Building a superpotential for the Lennard-Jones (6,3) potential in four dimensions, one function at a time

In the continuum in four dimensions, H = −∇² + V(r) (ħ = 1, mass ½), with V(r) = 1000(1/r⁶ − 2/r³). Bound the lowest level E with ℓ = 0 and with ℓ = 2 by factorizing H. Errors are relative to the binding energy.

Bounds are rounded outwards (lower ones down, upper ones up). Errors come from the printed numbers, unless stated otherwise.

For ℓ = 0 and any φ(r), let A = d/dr − 3/(2r) + φ. On reduced radial functions H = A†A + L, where L = V + φ′ + 3φ/r − φ², so E ≥ inf L (Barta), as A†A ≥ 0. If the solution of Au = 0 has a finite norm and energy, it gives the upper bound ⟨L⟩. Maximizing inf L is a convex problem. Of 30 candidate terms, each step adds the one that does best and can be rounded and proved in interval arithmetic, with near ties going to the shorter formula. A few of the others, picked by rank, are compared with it, using unrounded and uncertified optima. The tables give each step's bounds, L at a few radii, and the time to round and prove the lower bound. Errors are measured from the middle of the node count's interval.

1. Alone, r e^(−4r²) leaves an error of 9.9%. Using r/√(25 + r²) instead would make it about the same, and using r/(25 + r²) instead would make it about the same. With φ = −110r e^(−4r²), L = 1000/r⁶ − 2000/r³ − 440e^(−4r²) + 880r²e^(−4r²) − 12100r²e^(−8r²) ≥ −997, tightest at r ≈ 1.0.
2. Adding r/(25 + r²) removes 93% of the error. That gain would be about as large with r e^(−0.04r²), 94% with e^(−0.2r) and 87% with 1/r³. With φ = −630r e^(−4r²) + 285r/(25 + r²), L = 1000/r⁶ − 2000/r³ + 1140/(25 + r²) − 81795r²/(25 + r²)² − 2520e^(−4r²) + 5040r²e^(−4r²) + 359100r²e^(−4r²)/(25 + r²) − 396900r²e^(−8r²) ≥ −913.6, tightest at r ≈ 0.84 and 1.0.
3. Adding r e^(−5r) removes 14% of the error. That gain would be 68% as large with e^(−2r), 46% with r/(0.04 + r²) and 15% with r e^(−0.25r²). With φ = −570r e^(−4r²) + 302r/(25 + r²) − 274r e^(−5r), φ′ = 570(8r² − 1)e^(−4r²) − 302(5 + r)(r − 5)/(25 + r²)² + 274(5r − 1)e^(−5r) and L ≥ −912.7, tightest at r ≈ 0.86 and 1.0.
4. Adding r e^(−0.5r) removes 83% of the error. That gain would be 99.8% as large with r/(4 + r²). With φ = −206r e^(−4r²) + 227r/(25 + r²) − 2053r e^(−5r) + 13.86r e^(−0.5r), φ′ = 206(8r² − 1)e^(−4r²) − 227(5 + r)(r − 5)/(25 + r²)² + 2053(5r − 1)e^(−5r) + 6.93(2 − r)e^(−0.5r) and L ≥ −908.27, tightest at r ≈ 0.94 and 1.1.
5. Adding e^(−5r) removes 98% of the error. That gain would be 98% as large with 1/r³. With φ = 184r e^(−4r²) + 204r/(25 + r²) − 693r e^(−5r) + 17.022r e^(−0.5r) − 2578.35e^(−5r), φ′ = 184(1 − 8r²)e^(−4r²) − 204(5 + r)(r − 5)/(25 + r²)² + 693(5r − 1)e^(−5r) + 8.511(2 − r)e^(−0.5r) + 12891.75e^(−5r) and L ≥ −907.404, tightest at r ≈ 0.98 and 1.1.

A validated node count gives −907.3846 < E < −907.3845.
step | lower | error | upper | error | L(0.9) | L(0.95) | L(1) | L(1.1) | time
1 | −997 | 9.9% | u ∉ L² | – | −866 | −971 | −996 | −934 | 20 ms
2 | −913.6 | 0.68% | ∞ | – | −907.6 | −907.1 | −911.2 | −909.4 | 60 ms
3 | −912.7 | 0.59% | ∞ | – | −910.1 | −909.0 | −911.3 | −907.9 | 0.1 s
4 | −908.27 | 0.098% | ∞ | – | −906.43 | −908.20 | −907.62 | −908.21 | 0.2 s
5 | −907.404 | 0.0021% | ∞ | – | −907.383 | −907.399 | −907.401 | −907.399 | 0.2 s

Refitting without one term multiplies the final unrounded error by 22 (r e^(−4r²)), 4.4 (r/(25 + r²)), 160 (r e^(−5r)), 200 (r e^(−0.5r)) and 47 (e^(−5r)). At step 5 the dual optimum (uncertified), the lowest-energy distribution that these terms can't rule out, puts probabilities 0.043, 0.568 and 0.389 at r ≈ 0.866, 0.984 and 1.12. Its ⟨r⟩ ≈ 1.03 and ⟨V⟩ ≈ −954 compare with the true 1.03 and −953.

For ℓ = 2, L = V + φ′ + 7φ/r − φ².

1. Alone, r/(25 + r²) leaves an error of 9.5%. Using r/√(25 + r²) instead would make it about the same, and using r e^(−0.04r²) instead would make it about the same. With φ = 103r/(25 + r²), L = 1000/r⁶ − 2000/r³ + 824/(25 + r²) − 10815r²/(25 + r²)² ≥ −985, tightest at r ≈ 1.0. Here u = r^(7/2) (25 + r²)^(−103/2).
2. Adding r e^(−4r²) removes 90% of the error. That gain would be 73% as large with e^(−5r). With φ = 305r/(25 + r²) − 591r e^(−4r²), L = 1000/r⁶ − 2000/r³ + 2440/(25 + r²) − 93635r²/(25 + r²)² − 4728e^(−4r²) + 4728r²e^(−4r²) + 360510r²e^(−4r²)/(25 + r²) − 349281r²e^(−8r²) ≥ −908, tightest at r ≈ 0.99. Here u = r^(7/2) (25 + r²)^(−305/2) exp(−73.875e^(−4r²)).
3. Adding r e^(−0.04r²) removes 36% of the error. That gain would be 99% as large with r/√(25 + r²). The term r/(25 + r²) drops out. With φ = −609r e^(−4r²) + 13.01r e^(−0.04r²), L = 1000/r⁶ − 2000/r³ + 104.08e^(−0.04r²) − 1.0408r²e^(−0.04r²) − 169.2601r²e^(−0.08r²) − 4872e^(−4r²) + 4872r²e^(−4r²) + 15846.18r²e^(−4.04r²) − 370881r²e^(−8r²) ≥ −905, tightest at r ≈ 0.85 and 1.0.

A validated node count gives −899.78 < E < −899.77.
step | lower | error | upper | error | L(0.9) | L(0.95) | L(1) | L(1.1) | time
1 | −985 | 9.5% | 7177 | 898% | −843 | −955 | −984 | −926 | 20 ms
2 | −908 | 0.91% | −898.0 | 0.20% | −907.1 | −907.4 | −907.9 | −897.0 | 60 ms
3 | −905 | 0.58% | u ∉ L² | – | −900.7 | −899.6 | −902.8 | −901.6 | 90 ms

At step 3 the dual optimum (uncertified), the lowest-energy distribution that these terms can't rule out, puts probabilities 0.07 and 0.93 at r ≈ 0.851 and 1.05. Its ⟨r⟩ ≈ 1.04 and ⟨V⟩ ≈ −956 compare with the true 1.03 and −952.